Casimir inequalities for the spin-(½, ½, 1, ½) Heisenberg tetramerized chain

Each cell n ∈ ℤ has spins aₙ, bₙ, cₙ and dₙ of lengths ½, ½, 1 and ½ (ħ = 1), and

H = Σₙ [2 (aₙ·bₙ + bₙ·cₙ + cₙ·dₙ) − dₙ·aₙ₊₁].

Bound the ground-state energy per cell, e, in exact rationals by adding angular momenta.

Bounds and percentage ranges are rounded outwards (lower ends down, upper ends up), but a fraction's decimal after ≈ is rounded to the nearest. The gap and percentages come from the printed bounds.

Averaged over n, let x = ⟨aₙ·bₙ⟩, y = ⟨bₙ·cₙ⟩, z = ⟨cₙ·dₙ⟩ and u = ⟨dₙ·aₙ₊₁⟩, so that e = 2x + 2y + 2z − u. A block here is two groups of spins, with one coupling inside each and one between them. The pairs in a group of total length A add up to [A(A + 1) − Σs(s + 1)]/2, and groups of lengths A ≥ B have a scalar product in [−B(A + 1), AB]. A block's lowest level is a linear inequality on the means, and a linear program combines these.

Single bonds give x ≥ −3/4, y ≥ −1, z ≥ −1 and u ≤ 1/4, so e ≥ −3/2 − 2 − 2 − 1/4 = −23/4 = −5.75.

Blocks of three spins:
- b₁·(a₁ + c₁) ≥ −½×(3/2 + 1), so x + y ≥ −5/4 (the last optimum had −7/4).
Then e = 2(x + y) + 2z − u ≥ −5/2 − 2 − 1/4 = −19/4 = −4.75. An optimal point is x = −3/4, y = −1/2, z = −1, u = 1/4. Such blocks of four, five or six gain nothing in x, y, z and u alone.

All two-group blocks of up to six among seven consecutive spins (ordered a₁, b₁, c₁, d₁, a₂, …), with 24 unknowns, stay at −19/4.

From above, take products of blocks in which two groups at full length are coupled to their least total spin. The projection theorem gives the moments, and a bond between blocks has their product. Periods of 1 and 2 cells were searched.
- Single spins, repeated every two cells: point a₁, c₁, b₂, d₂ up and b₁, d₁, a₂, c₂ down. Then x = −1/4, y = −1/2, z = −1/2 and u = 1/4, so e ≤ −11/4 = −2.75.
- Pairs, repeated every cell: couple a₁ with b₁ to a singlet, so that ⟨a₁·b₁⟩ = −3/4; couple c₁ with d₁ to total spin ½, pointing up, so that ⟨c₁·d₁⟩ = −1, ⟨cᶻ₁⟩ = 2/3 and ⟨dᶻ₁⟩ = −1/6. Then x = −3/4, y = 0, z = −1 and u = 0, so e ≤ −7/2 = −3.5.
- Up to five spins, repeated every two cells: couple a₁ + c₁ (spin 3/2) with b₁ + d₁ (spin 1) to total spin ½, pointing up, so that, for example, ⟨a₁·b₁⟩ = −5/12, ⟨b₁·c₁⟩ = −5/6, ⟨aᶻ₁⟩ = 5/18, ⟨cᶻ₁⟩ = 5/9 and ⟨bᶻ₁⟩ = −1/6; likewise a₂ + c₂ with b₂ + d₂, pointing down. Then x = −5/12, y = −5/6, z = −5/6 and u = 5/108, so e ≤ −455/108 ≈ −4.2130.

Numerically, locally translation-invariant density matrices on 10 spins certify e ≥ −4.535 (1 s for the best cluster tried), and a matrix-product state of bond dimension 32 certifies e ≤ −4.517 (2 s). The gap between the rational bounds −19/4 and −455/108 is 0.537, about 12% of |e| ≈ 4.517. By the numerical bounds, the rational lower bound's own error is 40 to 44% of that gap.

The matrix-product state has x = −0.4097, y = −0.8051, z = −0.9736 and u = 0.1409 (uncertified). Its excess over −19/4 is the sum of each inequality's slack times its multiplier:

inequality | slack | multiplier | product
x + y ≥ −5/4 | 0.0352 | 2 | 0.0704
z ≥ −1 | 0.0264 | 2 | 0.0528
u ≤ 1/4 | 0.1091 | 1 | 0.1091

These products, from the rounded means, add up to 0.2323.